Weighted cluster bounds for the Hubbard model on the triangular tube at n = 1/2

Spin-½ electrons move on an infinite one-dimensional lattice with sites A, B and C in each cell. Each cell's bonds, with the far end's cell offset in brackets, are of two types:
  α (legs): A–A(1), B–B(1), C–C(1), with t = 1
  β (rungs): A–B, A–C, B–C, with t = 0.7
Each site has four bonds.

  H = −Σ_bonds t T_ij + Σ_sites U d_i,

with T_ij = Σ_σ (c†_iσ c_jσ + h.c.), n_i = n_i↑ + n_i↓ and d_i = n_i↑ n_i↓. Here U = 6. There are n = 1/2 electrons per site, or 3/2 per cell, and e is the ground-state energy per site. How well do clusters of 2 to 8 sites, and stars, bound e from below?

Bounds are rounded outwards (lower ones down, upper ones up), and levels are rounded down unless marked “about”. Unless stated otherwise, gaps and percentages come from the printed numbers.

Single bonds. Sharing each site's terms equally among its bonds writes H − μ Σ n_i, with μ = −2, as a sum of two-site operators h.
  α, 3 per cell: h = −T_12 + 1.5(d_1 + d_2) + 0.5(n_1 + n_2). Its covalent and even ionic singlets form [[1, −2], [−2, 2.5]]. With N = 0 to 4 electrons the lowest levels are 0, −0.5, 1.75 − 0.25√73 ≥ −0.3861, 2 and 5.
  β, 3 per cell: h = −0.7 T_12 + 1.5(d_1 + d_2) + 0.5(n_1 + n_2). Its covalent and even ionic singlets form [[1, −1.4], [−1.4, 2.5]]. The levels are 0, −0.2, 1.75 − 0.05√1009 ≥ 0.1617, 2.3 and 5.
A cell has ⟨Σ n_i⟩ = 1.5, so e ≥ [3 × (−0.5) + 3 × (−0.2) − 2 × 1.5]/3 = −1.7000.

Stars. Give each site its own terms, with μ = −0.2, and half of each of its bonds. Its neighbours then enter through a single orbital 2, with hopping ½√(Σt²).
  Σt² = 2 × 1² + 2 × 0.7², so h = −√0.745 T_12 + 6 d_1 + 0.2 n_1, with lowest levels 0, 0.1 − 0.05√302 ≥ −0.7690, −1.2185, 0.0820 and 6.4 for N = 0 to 4.
So e ≥ [3 × (−1.2185) − 0.2 × 1.5]/3 = −1.3185.

Upper bounds come from trial states. Uncorrelated sites, filled at random so as to minimize just the on-site terms, have energy 0. A Hartree–Fock state (local spins up to 0.20, hardly any net spin) gives e ≤ −0.7906. Matrix-product states of bond dimension 16, 40 and 100 give e ≤ −0.8426, −0.8736 and −0.8903. A gap is the distance from a lower bound to −0.8903, relative to the energy 0.8903 gained over the uncorrelated sites.

Anderson's clusters. Averaging a ground state over the lattice's symmetries keeps its energy and gives equivalent terms equal means. All sites are equivalent. So if a cluster operator h has the same total coefficient, for each type of term, as one cell of H − μ Σ n_i, then 3e − 1.5μ = ⟨h⟩, which is at least the lowest level λ of h over all sectors of particle number and Sᶻ. Each bound has its own best μ, and a cluster's means refer to a mixture of the lowest states of h with the right density. The table gives the lower bound on e when each total is shared equally, and when the shares are optimized. Sites are named by position, so B1 is site B of cell 1.
row | sites | shape | bonds | largest sector | equal weights | optimized | gap | seconds
(a) | A0 B0 A1 | path | 1α 1β | 9 | −1.5588 | −1.4833 | 67% | <0.1
(b) | A0 B0 A1 B1 | 4-ring | 2α 2β | 36 | −1.4727 | −1.4727 | 65% | <0.1
(c) | A0 B0 C0 A1 | triangle, one dangling site | 1α 3β | 36 | −1.6763 | −1.4616 | 64% | 0.1
(d) | A0 B0 C0 A1 B1 | triangle, 4-ring | 2α 4β | 100 | −1.3339 | −1.2824 | 44% | 0.2
(e) | A0 A1 B1 C1 A2 | triangle, two dangling sites | 2α 3β | 100 | −1.4182 | −1.2612 | 42% | 0.2
(f) | A0 B0 C0 A1 B1 C1 | two triangles, three 4-rings | 3α 6β | 400 | −1.1742 | −1.1742 | 32% | 0.2
(g) | A0 B0 A1 B1 C1 A2 | triangle, 4-ring, one dangling site | 3α 4β | 400 | −1.2655 | −1.1716 | 32% | 0.6
(h) | A0 B0 C0 A1 B1 C1 A2 | two triangles, three 4-rings, one dangling site | 4α 6β | 1225 | −1.1441 | −1.0868 | 22% | 2
(i) | A0 B0 A1 B1 C1 A2 B2 | triangle, two 4-rings | 4α 5β | 1225 | −1.1227 | −1.0626 | 19% | 0.9
(j) | A0 B0 C0 A1 B1 C1 A2 B2 | two triangles, four 4-rings | 5α 7β | 4900 | −1.0900 | −1.0367 | 16% | 11
With equal weights (c) loses to some smaller cluster. Optimized, (h) with 7 sites beats every equal-weight row. At equal size, optimized (e) beats (d), (g) beats (f) and (i) beats (h) despite having fewer bonds.

Number the sites as listed, from 1. Row (a) has bonds α 13, β 12. Its optimized weights, at μ = −2.03, round to
  h = −3 T_13 − 2.1 T_12 + 9.61 d_1 + 3.92 d_2 + 4.47 d_3 + 3.09 n_1 + 1.13 n_2 + 1.87 n_3.
With 0, 1, 2, … electrons the lowest levels are about 0.00, −1.402, −1.407, 1.36, 6.30, 15.87, 30.18. The proved minimum gives e ≥ [−1.4072 − 2.03 × 1.5]/3 ≥ −1.4841. A separate certificate, not shown, has less rounded coefficients, and its own minimum over all particle numbers gives −1.4833.

Row (e) has bonds α 12 25, β 23 24 34. Its optimized weights, at μ = −0.29, round to
  h = −3(T_12 + T_25)/2 − 2.03(T_23 + T_24)/2 − 0.07 T_34 + 4.93(d_1 + d_5)/2 + 10.25 d_2 + 2.82(d_3 + d_4)/2 − 0.1(n_1 + n_5)/2 + 1.39 n_2 − 0.42(n_3 + n_4)/2.
The levels are about 0.00, −2.04, −3.347, −3.351, −3.346, −2.72, −1.50, −0.03, 2.17, 7.46, 19.74. The proved minimum gives e ≥ [−3.3510 − 0.29 × 1.5]/3 = −1.2620. A separate certificate with less rounded coefficients gives −1.2612.

Row (g) has bonds α 13 24 36, β 12 34 35 45. Its optimized weights, at μ = −0.49, round to
  h = −1.16 T_13 − 0.65 T_24 − 1.19 T_36 − 0.44 T_12 − 0.77 T_34 − 0.53 T_35 − 0.36 T_45 + 2.91 d_1 + 1.49 d_2 + 7.81 d_3 + 3.03 d_4 + 1.17 d_5 + 1.59 d_6 + 0.03 n_1 + 0.24 n_2 + 0.85 n_3 + 0.1 n_4 − 0.08 n_5 + 0.33 n_6.
The levels are about 0.00, −1.63, −2.759, −2.781, −2.757, −2.38, −1.61, −0.39, 1.66, 3.99, 7.10, 11.74, 20.94. The proved minimum gives e ≥ [−2.7808 − 0.49 × 1.5]/3 ≥ −1.1720. A separate certificate with less rounded coefficients gives −1.1716.

Row (i) has bonds α 13 24 36 47, β 12 34 35 45 67. In its certificate, at μ = −0.45, h is the sum over rows of the coefficient times the average of the operators.
operators | equal share | mean at equal shares (uncertified) | optimized coefficient, rounded
T_ij on β bonds, total −2.1:
  T_12, T_67 | 2/5 | 0.40 | −0.63
  T_34 | 1/5 | 0.41 | −0.67
  T_35, T_45 | 2/5 | 0.59 | −0.8
d_i, total 18:
  d_1, d_2, d_6, d_7 | 4/7 | 0.01 | 6.07
  d_3, d_4 | 2/7 | 0.05 | 10.72
  d_5 | 1/7 | 0.003 | 1.21
n_i, total 1.35:
  n_1, n_2, n_6, n_7 | 4/7 | 0.50 | 0.79
  n_3, n_4 | 2/7 | 0.65 | 0.66
  n_5 | 1/7 | 0.23 | −0.1
The terms that leave no choice add −3(T_13 + T_24 + T_36 + T_47)/4.
The levels are about 0.00, −1.43, −2.491, −2.512, −2.514, −2.45, −2.00, −1.33, −0.29, 1.29, 3.16, 5.57, 8.41, 14.09, 20.70. The proved minimum gives e ≥ [−2.5136 − 0.45 × 1.5]/3 ≥ −1.0629. A separate certificate with less rounded coefficients gives −1.0626. Equal weights let ⟨n_3⟩ exceed ⟨n_5⟩ by 0.42, and the optimum brings both to about 0.50.

Reweighting (i) gains 0.0601, or 26% of its gap at equal weights. By the unrounded bounds of separate runs, reweighting only n_i gives 68% of that gain, only d_i gives 53% and only T_ij gives 8%. Reweighting all but n_i gives 67%, all but d_i gives 71% and all but T_ij gives 90%.

The gap 0.1723 of (i) splits among the terms of H by the difference of their uncertified means:
term | coefficient per site | mean in the bound | in the best trial state | part of the gap
T_ij on α bonds | −1 | 0.7055 | 0.5868 | 0.119
T_ij on β bonds | −0.7 | 0.6434 | 0.5572 | 0.060
d_i | 6 | 0.0156 | 0.0144 | −0.007

Result: −1.0367 ≤ e ≤ −0.8903, a gap of 16%. The lower bound comes from row (j), by a separate certificate that is not shown. The best mean-field energy found, −0.7906, is too high by 0.0997 to 0.2461.